Chiral Rabi model with a Stark term and a cross-Kerr term: lowest level of a sector

A doublet (σz = ±1, σ₊ = σ₋† = |↑⟩⟨↓|) couples to untruncated oscillators a and b. In units of a's quantum,
H = a†a + b†b + 1.5σz + 0.25σz a†a + 0.1a†a b†b + 0.2(aσ₊ + a†σ₋) + 0.2(b†σ₊ + bσ₋).
Enclose the lowest energy E among the states that H connects to |0,0,↓⟩ (no quanta in a, none in b).

Bounds and percentage ranges are rounded outwards (lower ends down, upper ends up). Gaps, misses and percentage errors come from the printed numbers.

aσ₊ annihilates |0,0,↓⟩, and b†σ₊ and a†σ₋ alternately generate |0,0,↓⟩, |0,1,↑⟩, |1,1,↓⟩, |1,2,↑⟩, |2,2,↓⟩, …. In this chain d(n) = ⟨n|H|n⟩ and β(n) = ⟨n−1|H|n⟩², counting sites from 0.
|j,j,↓⟩: d(2j) = j + j − 1.5 − 0.25j + 0.1j² = 0.1j² + 1.75j − 1.5, β(2j) = 0.04j.
|j,j+1,↑⟩: d(2j+1) = j + (j+1) + 1.5 + 0.25j + 0.1j(j+1) = 0.1j² + 2.35j + 2.5, β(2j+1) = 0.04(j+1).
Thus d = −1.5, 2.5, 0.35, 4.95, 2.4, 7.6, 4.65, 10.45, … and β = 0, 0.04, 0.04, 0.08, 0.08, 0.12, 0.12, 0.16, ….

For any weight q > 0, a link can lower the energy by at most qψ(n)² + (β/q)ψ(n−1)², by a completed square. So H ≥ diag R, with R(n) = d(n) − q(n) − β(n+1)/q(n+1) and q(0) = 0. The weights q(2j) = j and q(2j+1) = 2.5(j+1) give
R(2j) = 0.1j² + 1.75j − 1.5 − j − 0.016 = 0.1j² + 0.75j − 1.516,
R(2j+1) = 0.1j² + 2.35j + 2.5 − 2.5(j+1) − 0.04 = 0.1j² − 0.15j − 0.04.
So R = −1.516, −0.04, −0.666, −0.09, 0.384, … and E ≥ R(0) = −1.516.

Now keep sites 0 to 3 exact. For the tail, q(2j) = 1.6j and q(2j+1) = 1.6(j+1) give
R(2j) = 0.1j² + 1.75j − 1.5 − 1.6j − 0.025 = 0.1j² + 0.15j − 1.525,
R(2j+1) = 0.1j² + 2.35j + 2.5 − 1.6(j+1) − 0.025 = 0.1j² + 0.75j + 0.875.
Beyond site 3, R(n) ≥ R(4) = −0.825 ≥ x = −1.5102, so there the pivots of H − x, eliminated inwards by p(n) = d(n) − x − β(n+1)/p(n+1), are at least q(n). From q(4) = 3.2, rounding down:
p(3): 6.4602 − 0.08/3.2 → 6.4352
p(2): 1.8602 − 0.08/6.4352 → 1.8477
p(1): 4.0102 − 0.04/1.8477 → 3.9885
p(0): 0.0102 − 0.04/3.9885 → 0.0001
All are positive, so E ≥ −1.5102. The state ψ = (20, −1) has Σψ² = 401 and Σdψ² = −600 + 2.5 = −597.5, and the links subtract 2(20√0.04) ≥ 8, so ⟨H⟩ ≤ (−597.5 − 8)/401 ≤ −1.5099.

The coupling lowers the level by S = d(0) − E ≈ 0.0100. Each row is a separate certificate, whose pivots keep more digits than the worked ones.
last site kept | lower (pivots) | upper (chain cut there) | gap/S | time
1 | −1.510038 | −1.509975 | 0.0063 | 3 ms
2 | −1.51002951 | −1.51002877 | 7.4e-5 | 3 ms
3 | −1.5100291362 | −1.5100291347 | 1.5e-7 | 4 ms

The bound −1.516 misses by 60% of S, of which 62% is ⟨R⟩ − R(0) and 38% the dropped squares. Uncertified, ⟨a†a⟩ ≈ 2.94e-5, ⟨b†b⟩ ≈ 0.00254 and ⟨σz⟩ ≈ −0.995.

Second-order perturbation theory about site 0 gives −1.5 − 0.04/4 ≈ −1.510000000, which is too high by 0.29% of S. Fourth order adds (0.04/4²)(0.04/4 − 0.04/1.85) ≈ −0.000029054, and the sum, −1.510029054, is too high by 8.0e-4% to 8.3e-4% of S.

With the couplings scaled by λ, new round weights, and the miss and S taken from each row's upper bound:
λ | bound from the least R | E | its miss/S
0.25 | −1.501000 | [−1.500626, −1.500625] | 60%
0.5 | −1.50400 | [−1.50251, −1.50250] | 60%
1.5 | −1.5360 | [−1.5227, −1.5226] | 59%
2 | −1.5640 | [−1.5405, −1.5404] | 58%
3 | −1.6440 | [−1.5925, −1.5924] | 56%